Bose–Hubbard model on the square bilayer at fixed chemical potential: moment bootstrap

Each site of the infinite square bilayer (one layer directly above the other) holds any number of bosons, n = b†b. A site has 4 in-plane bonds and 1 interlayer bond.
H = −Σ_in-plane (b_i†b_j + h.c.) − ½ Σ_interlayer (b_i†b_j + h.c.) + (3/2) Σ n_i(n_i − 1) + (3/2) Σ n_i.
Bound e, the lowest energy per site over all particle numbers.

Bounds and proved ranges are rounded outwards (lower ends down, upper ends up). Gaps come from the rounded bounds.

For a first lower bound, dropping (b_i − b_j)†(b_i − b_j) ≥ 0 from every bond leaves (3/2)n(n − 1) − 3n on each site. For n = 0, 1, 2, … this convex function starts 0, −3, −3, 0, so e ≥ −3.

Trial states give the upper bounds −1.841 from a mean-field product with ⟨n⟩ = 1.19 and |⟨b⟩| = 1.06; −1.859 from a product of clusters of 4 sites.

The bootstrap works with the moments of a large periodic lattice's ground state, which stays a ground state when averaged over the space group, complex conjugation and the global phase. Let 1 be a neighbour of site 0 across an in-plane bond and 2 be a neighbour across an interlayer bond, and average over the choices. Then
e = (3/2)⟨n⟩ + (3/2)⟨b†²b²⟩ − 4⟨b₀†b₁⟩ − ½⟨b₀†b₂⟩.
Minimizing this under constraints that the ground state obeys gives a lower bound. For any operators O, the matrix ⟨O†O′⟩ is positive (positivity), and ⟨[H, O]⟩ = 0 (stationarity). As no O can lower the energy, the matrix G(O, O′) = ½⟨O†[H, O′] + O′†[H, O]⟩ is positive too (stability). For example,
G(b, b) = −(3/2)⟨n⟩ − 3⟨b†²b²⟩ + 4⟨b₀†b₁⟩ + ½⟨b₀†b₂⟩
G(b†, b†) = 3/2 + (15/2)⟨n⟩ + 3⟨b†²b²⟩ − 4⟨b₀†b₁⟩ − ½⟨b₀†b₂⟩
G(n, n) = 4⟨b₀†b₁⟩ + ½⟨b₀†b₂⟩
G(b², b²) = −6⟨b†²b²⟩ − 6⟨b†³b³⟩ + 8⟨b₀†²b₀b₁⟩ + ⟨b₀†²b₀b₂⟩
G(b†b², b†b²) = −(9/2)⟨b†²b²⟩ − (21/2)⟨b†³b³⟩ − 3⟨b†⁴b⁴⟩ + 8⟨b₀†²b₀b₁⟩ + ⟨b₀†²b₀b₂⟩ + 4⟨b₀†³b₀²b₁⟩ + ½⟨b₀†³b₀²b₂⟩
G(b†², b†²) = 12 + 60⟨n⟩ + 42⟨b†²b²⟩ + 6⟨b†³b³⟩ − 16⟨b₀†b₁⟩ − 2⟨b₀†b₂⟩ − 8⟨b₀†²b₀b₁⟩ − ⟨b₀†²b₀b₂⟩
G(b, b†b²) = −(9/2)⟨b†²b²⟩ − 3⟨b†³b³⟩ + 4⟨b₀†²b₀b₁⟩ + ½⟨b₀†²b₀b₂⟩

The first rung is positivity for the operators 1, b₀², b₀³, and b, b† and n on site 0 and its 5 neighbours. Later rungs add stationarity and stability, which grow with the moments in use, and these groups of operators with their adjoints (not counting any that the first rung has):
hops (10 operators): b_i†b_j, n_j on bonds at site 0
far (24 operators): b within two steps
cubics (52 operators): b_i, n_i b_i, n_i b_j, b_i†b_j² on the hops' bonds
pairs (21 operators): b_i², b_i b_j there
quartics (31 operators): b_i†²b_i², b_i†²b_i b_j, n_i n_j there
integers: ⟨O†(n₀ − m)(n₀ − m − 1)O′⟩ is positive, for m = 0…3 and O of degree 2 or less
Each dual certificate is checked in interval arithmetic. Its residual is controlled by a priori bounds ⟨b†ᵏbᵏ⟩ ≤ 2.0, 3.0, 5.9, 13, … for k = 1, 2, …, which follow from G(bᵏ, bᵏ) ≥ 0.

Each row keeps the earlier constraints. Where there was a choice, the first column shows the gap that each candidate would leave, and the best was taken. Gaps to −1.859 are relative to the size of the best trial state's hopping energy, which is 5.11.
gap if added | added | moments | largest matrix | e ≥ | gap | seconds (other candidates excluded)
– | first rung | 13 | 7 | −3.376 | 30% | 0.02
– | stationarity and stability | 22 | 7 | −3.376 | 30% | 0.02
hops 5.6%, far 30%, cubics 7.7%, pairs 30%, quartics 25%, integers 22% | hops | 108 | 17 | −2.147 | 5.6% | 0.08
far 5.6%, cubics 3.8%, pairs 5.1%, quartics 3.8%, integers 5.6% | cubics | 147 | 32 | −2.051 | 3.8% | 0.1
far 3.7%, pairs 3.6%, quartics 3.3%, integers 3.6% | quartics | 676 | 48 | −2.028 | 3.3% | 2
far 2.3%, pairs 3.3%, integers 3.3% | far | 887 | 48 | −1.979 | 2.3% | 3
pairs 2.3%, integers 2.3% | pairs | 887 | 48 | −1.979 | 2.3% | 3
– | integers | 887 | 48 | −1.979 | 2.3% | 3
The last rung has 86 stationarity equations. Its gap is 5.7% without stability, 3.6%* without quartics, 3.5% without cubics, 3.4% without hops, 3.3% without far, 2.4% without stationarity and still 2.3% without pairs or without integers. An asterisk means that the solver stalled short of the optimum, and the entry is the best that was certified with those constraints or some of them.

Some optimal moments of the first and last rungs follow. They are uncertified, and quantities at an optimum use their unrounded values. Extremizing a moment on the last rung, with the energy held below the best trial state's, proves a range for it. A dash marks a first-rung moment that isn't in e.
moment | first rung | last rung | proved range
⟨n⟩ | 1.50 | 1.21 | 1.11 to 1.29
⟨b†²b²⟩ | 0.75 | 0.94 | 0.79 to 1.08
⟨b₀†b₁⟩ | 1.50 | 1.16 | 1.05 to 1.23
⟨b₀†b₂⟩ | 1.50 | 1.15 | 0.84 to 1.22
⟨n₀n₁⟩ | – | 1.35 | 1.15 to 1.53
⟨b†³b³⟩ | – | 0.49 | 0.34 to 0.61
At the last optimum, G(b, b†b²)² ≤ G(b, b) G(b†b², b†b²) reads 0.787² ≤ 0.565 × 3.01. The density is strictly between 1 and 2, which excludes a Mott insulator of integer filling. Maximizing e under the same constraints, with no trial state, gives e ≤ 0.001. In all, −1.979 ≤ e ≤ −1.859. Fitted to the last rung's moments, the operator A ≈ b₀ + 0.3n₀b₀ − 0.33 Σ_in-plane b_j + 0.13 Σ_interlayer b_j + 0.017n₀ Σ_in-plane b_j − 0.041n₀ Σ_interlayer b_j − 0.048 Σ_in-plane n_j b_j + 0.062 Σ_interlayer n_j b_j has ⟨A†A⟩ = 0.0019 before rounding, against 1.2 for its first term alone, so its square is a nearly tight constraint.

With stationarity, stability, hops, cubics and quartics added, at other chemical potentials:
coefficient of Σ n | e ≥ | trial state's e | ⟨n⟩
3 | −0.59 | −0.48 | 0.41 to 0.77
9/4 | −1.21 | −1.06 | 0.72 to 1.05
3/4 | −3.05 | −2.85 | 1.29 to 1.59
0 | −4.27 | −4.04 | 1.56 to 1.85